Charge transfer with three strictly correlated electrons on 9 sites of a triangular lattice

A finite lattice model has three electrons, at most one per site. Along two unit vectors at 60°, the sites are A (0,0), B (1,0), C (5,0), D (4,1), E (5,1), F (6,1), G (7,1), H (4,2), J (6,2):

  A B       C
           D E F G
            H   J

The Coulomb pair energy 120/r is rounded to w = 120, 69, 60, 45, 40, 33, 30, 28, 26, 24, 23, 22, 19, 18, 17, 16 at squared distances r² = 1, 3, 4, 7, 9, 13, 16, 19, 21, 25, 28, 31, 39, 43, 52, 57. For 0 ≤ x ≤ 0.7 the mean occupations are ρ = A 0.4, B 0.7 − x, C x, D x, E 0.3, F 0.8 − x, G 0.3, H 0.2, J 0.3. A plan is a mixture of configurations (lists of occupied sites) with these means, and V(x) is the least mean repulsion of any plan.

The pair energies are
    B  C   D   E   F   G   H   J
A 120 24  26  22  18  16  23  17
B     30  33  26  22  18  28  19
C        120 120  69  45  69  45
D            120  60  40 120  45
E                120  60 120  69
F                    120  69 120
G                         45 120
H                             60

Lower bounds. For a potential u on the sites, let c be the least of repulsion minus summed u over the 84 configurations. Averaging over a plan gives V(x) ≥ c + Σ u_i ρ_i(x), a line of slope u_C + u_D − u_B − u_F. Each u below is optimal at the stated x, and a configuration that attains c is in brackets.
1. At x = 0, u = (48, 56, 7, 0, 56, 112, 48, 6, 49) has c = 160 − 216 = −56 (ABF) and Σuρ = 195.1 − 161x, so V ≥ 139.1 − 161x.
2. At x = 0.7, u = (0, 9, 123, 125, 138, 74, 52, 79, 57) has c = 166 − 261 = −95 (ACE) and Σuρ = 155.4 + 165x, so V ≥ 60.4 + 165x.
3. Lines 1 and 2 cross at x ≈ 0.24, where u = (0, 9, 80, 73, 100, 147, 111, 79, 121) has c = 111 − 227 = −116 (ACF) and Σuρ = 239.3 − 3x, so V ≥ 123.3 − 3x.
4. Lines 2 and 3 cross at x ≈ 0.37, where u = (0, 8, 128, 121, 148, 146, 111, 83, 121) has c = 111 − 274 = −163 (ACF) and Σuρ = 253 + 95x, so V ≥ 90 + 95x.
5. Lines 3 and 4 cross at x ≈ 0.34, where u = (0, 8, 84, 77, 104, 146, 111, 83, 121) has c = 111 − 230 = −119 (ACF) and Σuρ = 239.8 + 7x, so V ≥ 120.8 + 7x.
6. Lines 2 and 4 cross at x ≈ 0.42, where u = (0, 8, 128, 124, 148, 90, 58, 83, 68) has c = 166 − 276 = −110 (ACE) and Σuρ = 176.4 + 154x, so V ≥ 66.4 + 154x.
7. Lines 2 and 6 cross at x ≈ 0.55, where u = (0, 8, 122, 124, 142, 78, 52, 83, 62) has c = 166 − 264 = −98 (ACE) and Σuρ = 161.4 + 160x, so V ≥ 63.4 + 160x.

Upper bounds. At both ends, and wherever the highest line changes, a plan attains it:
x = 0: 0.3 BFJ + 0.2 AFH + 0.2 BEG + 0.1 ABF + 0.1 AEF + 0.1 BFG costs 0.3·161 + 0.2·110 + 0.2·104 + 0.1·160 + 0.1·160 + 0.1·160 = 139.1.
Lines 1 and 3, x = 15.8/158 = 0.1: 0.3 BEG + 0.3 BFJ + 0.2 AFH + 0.1 ACF + 0.1 ADF costs 0.3·104 + 0.3·161 + 0.2·110 + 0.1·111 + 0.1·104 = 123.
Lines 3 and 5, x = 2.5/10 = 0.25: 0.3 BEG + 0.2 AFH + 0.15 BCJ + 0.15 DFJ + 0.1 ACF + 0.1 ADF costs 0.3·104 + 0.2·110 + 0.15·94 + 0.15·225 + 0.1·111 + 0.1·104 = 122.55.
Lines 5 and 4, x = 30.8/88 = 0.35: 0.3 ADF + 0.2 BEJ + 0.2 CGH + 0.1 ACF + 0.1 BEG + 0.05 BCJ + 0.05 DFJ costs 0.3·104 + 0.2·114 + 0.2·159 + 0.1·111 + 0.1·104 + 0.05·94 + 0.05·225 = 123.25.
Lines 4 and 6, x = 23.6/59 = 0.4: 0.4 ADF + 0.2 CGH + 0.1 BCJ + 0.1 BEG + 0.1 BEJ + 0.1 CEJ costs 0.4·104 + 0.2·159 + 0.1·94 + 0.1·104 + 0.1·114 + 0.1·234 = 128.
Lines 6 and 7, x = 3/6 = 0.5: 0.3 ADF + 0.2 CGH + 0.1 ACE + 0.1 BCJ + 0.1 BEJ + 0.1 CDJ + 0.1 DEG costs 0.3·104 + 0.2·159 + 0.1·166 + 0.1·94 + 0.1·114 + 0.1·210 + 0.1·220 = 143.4.
Lines 7 and 2, x = 3/5 = 0.6: 0.2 ADF + 0.2 CDJ + 0.2 CGH + 0.1 ACE + 0.1 ADE + 0.1 BCJ + 0.1 DEG costs 0.2·104 + 0.2·210 + 0.2·159 + 0.1·166 + 0.1·168 + 0.1·94 + 0.1·220 = 159.4.
x = 0.7: 0.3 CDJ + 0.2 ADE + 0.2 CGH + 0.1 ACE + 0.1 ADF + 0.1 CDG costs 0.3·210 + 0.2·168 + 0.2·159 + 0.1·166 + 0.1·104 + 0.1·205 = 175.9.
Mixing neighbouring plans attains it in between, so V is exact throughout. Its greatest sag below its end-to-end chord is 34.25, and relative to that the largest gap was 65% with 2 lines, 9.9% with 3, 3.9% with 4 or 5 and 0.80% with 6.

At a kink two potentials are optimal, so their difference stops a combination of counts n from fluctuating:
x | slope | in every optimal plan
0.1 | −161 → −3 | 121n(A) + 120n(B) + 38n(F) + 29n(E) + 10n(G) + n(J) = 159, and also n(AB) = 1
0.25 | −3 → 7 | 5n(BF) + 4n(AGJ) = 9
0.35 | 7 → 95 | n(CDE) = 1
0.4 | 95 → 154 | 3n(D) − 53n(GJ) − 56n(F) = −53, and also n(DGJ) = 1
0.5 | 154 → 160 | n(ABDH) − n(F) = 1
0.6 | 160 → 165 | 5n(BCD) + 4n(AG) − n(J) = 9, and also n(EFHJ) = 1
For any bias b between −161 and −3, V(x) − bx is least at x = 0.1.